A moment bootstrap for the t–J model on a chain with four-rings, hexagons and four sites per cell at n = 1/4

Spin-½ electrons move on an infinite one-dimensional lattice with sites A, B, C and D in each cell, and the operators c are projected so that no site is doubly occupied. Each cell's bonds, with the far end's cell offset in brackets, are of two types:
  α: A–C, A–D, B–C, B–D
  β: C–D(1), D–C(1)
Coordination numbers are 2 for A and B, and 4 for C and D.

  H = Σ_bonds [−t T_ij + J(S_i·S_j − (1/4) n_i n_j)],

with T_ij = Σ_σ (c†_iσ c_jσ + h.c.), n_i = n_i↑ + n_i↓ and S_i the spin at i. Here t = 1 and J = 1. There are n = 1/4 electrons per site, or 1 per cell, and e is the ground-state energy per site. Which families of operators raise the lower bound on e most?

Bounds on e are rounded outwards (lower ones down, upper ones up). Gaps and percentages come from the rounded bounds.

For any operators O_a, the matrix ⟨O_a† O_b⟩ is positive semidefinite. The expectation values (moments) of a ground state averaged over the symmetries of H obey this. So the least energy of all symmetric moments that do, and that have the given density, is a lower bound, which a sum of squares certifies. Sites are named by position, so B1 is site B of cell 1. The equations of motion
  [c↑(A0), H] = −[c↑(C0) + c↑(D0)] − 0.25 [n(C0) + n(D0)] c↑(A0) + 0.5([S(C0) + S(D0)]·σ c(A0))↑ + 0.5 n(A0) [c↑(C0) + c↑(D0)] − (S(A0)·σ [c(C0) + c(D0)])↑,
  [c↑(C1), H] = −[c↑(D0) + c↑(A1) + c↑(B1) + c↑(D2)] − 0.25 [n(D0) + n(A1) + n(B1) + n(D2)] c↑(C1) + 0.5([S(D0) + S(A1) + S(B1) + S(D2)]·σ c(C1))↑ + 0.5 n(C1) [c↑(D0) + c↑(A1) + c↑(B1) + c↑(D2)] − (S(C1)·σ [c(D0) + c(A1) + c(B1) + c(D2)])↑
suggest which O to try, with σ the Pauli matrices.

Positive density matrices on single bonds, kept throughout, give e ≥ −0.80902. At that optimum the amplitudes g = ⟨c†_i↑ c_j↑⟩ around site C have Σg² = 2 × 0.1118² + 2 × 0.1809² ≈ 0.090, within Pauli's limit ⟨n↑⟩(1 − ⟨n↑⟩) = 0.181 × 0.819 ≈ 0.148. Operators are taken from windows: those of radius 0 to 7, counted in bonds, around the site C0 hold 1, 5, 12, 20, 28, 36, 44 and 52 sites. Taking as O every c_i and c†_i in the largest window gives −0.73325. That optimum has Σg² = 2 × 0.106² + 2 × 0.120² ≈ 0.051. The site is empty, spin up or spin down with probabilities 0.656, 0.172 and 0.172, and Cauchy–Schwarz limits Σg² to 0.656 × 0.172 ≈ 0.113. With windows of radius 0, 1, 2, 3, 5 and 7 this bound is −0.80902, −0.80902, −0.76276, −0.73757, −0.73397 and −0.73325.

Upper bounds come from trial states. Uncorrelated sites, filled at random, have energy −3/128. A Fermi sea with one fixed spin direction on each site (a net spin of 0.12 per site) gives e ≤ −0.56155. Matrix-product states of bond dimension 16, 40 and 100 give e ≤ −0.63632, −0.64099 and −0.64200. A gap is the distance from a lower bound to −0.64200, relative to the energy −3/128 + 0.64200 ≈ 0.61856 gained over the uncorrelated sites.

Each round now tries every remaining family and keeps the best. One-site operators fill the window of radius 3, and the others that of radius 2, which has 12 bonds. Here a pair i, j is a bond; a triple i, j, k is any three connected sites; l is two bonds from i; ñ_i = n_i − 2/3. Adjoints and all spin components are included. The 5-site ρ is the density matrix of the sites A0 B0 C0 D0 C1. A ground state also has ⟨[H, O]⟩ = 0, which is tried for number-conserving O of low degree whose equation needs no new moments. Trials above a size limit were skipped. Each entry is the rise of the rounded lower bound, in percent of the distance 0.09125 from −0.73325 to the upper bound, and 0 stands for anything under 0.05.
family | new moments at first | round 1 | round 2 | round 3 | round 4 | round 5
{n_i, S_i, c†_i c_j} | 159 | 18.1 | 8.3 | 4.6 | 0 | not tried
c_i c_j | 34 | 0 | 0 | 0 | 0 | 0
ñ_i c_j | 158 | 6.6 | 13.5 | 8.7 | kept | kept
S_i c_j | 203 | 54.3 | kept | kept | kept | kept
S_i S_j | 46 | 0 | 0 | 0 | 0 | 0
ñ_i ñ_j | 21 | 0 | 0 | 0 | 0 | 0
c_i c_j c_k | 293 | 0 | 0 | 0 | 0.1 | not tried
c†_i c_l | 173 | 0 | 0 | 0 | 0 | not tried
ñ_i c_l | 351 | 1.8 | 2.1 | not tried | not tried | not tried
S_i c_l | 491 | 3.4 | 14.0 | kept | kept | kept
S_i S_l | 133 | 0 | 0 | 0 | 0 | not tried
5-site ρ | 308 | 34.9 | 11.0 | 7.2 | 1.5 | kept
⟨[H, O]⟩ = 0 | 0 | no equations | no equations | 0 | 0.5 | 0.6
Once S_i c_j is in, the gain from S_i c_l grows from 3.4% to 14.0%. Once S_i c_j is in, the gain from ñ_i c_j grows from 6.6% to 13.5%. Most of what 5-site ρ offered in round 1 is also supplied by S_i c_j.

In the ladder each row adds to those above it. The last columns are some uncertified means at one optimum. Sums and limits use their unrounded values.
added | moments | largest matrix | seconds for this solve alone | lower bound | gap | T_ij on α | S_i·S_j on α | T_ij on β | S_i·S_j on β | n_i n_j on β | Σg² | its Cauchy–Schwarz limit
bonds only | 8 | 2 | <0.1 | −0.80902 | 27% | 0.447 | 0.000 | 0.724 | 0.000 | 0.000 | 0.090 | 0.115
c_i | 72 | 52 | <0.1 | −0.73325 | 15% | 0.422 | −0.014 | 0.481 | −0.078 | 0.104 | 0.051 | 0.113
S_i c_j | 275 | 76 | 0.4 | −0.68372 | 6.7% | 0.417 | −0.014 | 0.417 | −0.049 | 0.115 | 0.043 | 0.111
S_i c_l | 979 | 122 | 3 | −0.67095 | 4.7% | 0.406 | −0.015 | 0.419 | −0.038 | 0.115 | 0.043 | 0.111
ñ_i c_j | 1315 | 146 | 6 | −0.66300 | 3.4% | 0.405 | −0.015 | 0.420 | −0.036 | 0.076 | 0.043 | 0.111
5-site ρ | 1516 | 146 | 7 | −0.66161 | 3.2% | 0.409 | −0.015 | 0.413 | −0.033 | 0.076 | 0.042 | 0.111
⟨[H, O]⟩ = 0 | 1516 | 146 | 7 | −0.66109 | 3.1% | 0.410 | −0.015 | 0.409 | −0.034 | 0.076 | 0.042 | 0.111

From the bound −0.66109 after round 5, leaving out c_i costs 0.05715; S_i c_j costs 0.01893; S_i c_l costs 0.00620; ñ_i c_j costs 0.00321; 5-site ρ costs 0.00148; ⟨[H, O]⟩ = 0 costs 0.00052.

The gap 0.01909 of the best bound splits among the terms of H by the difference of their uncertified means:
term | coefficient per site | mean in the bound | in the best trial state | part of the gap
T_ij on α bonds | −1 | 0.41020 | 0.41765 | −0.00745
S_i·S_j on α bonds | 1 | −0.01483 | −0.01872 | −0.00389
n_i n_j on α bonds | −0.25 | 0.02159 | 0.02659 | −0.00125
T_ij on β bonds | −0.5 | 0.40874 | 0.36495 | 0.02190
S_i·S_j on β bonds | 0.5 | −0.03361 | −0.01467 | 0.00947
n_i n_j on β bonds | −0.125 | 0.07594 | 0.07344 | 0.00031

Result: −0.66109 ≤ e ≤ −0.64200, a gap of 3.1%. The best mean-field energy found, −0.56155, is too high by 0.08045 to 0.09954.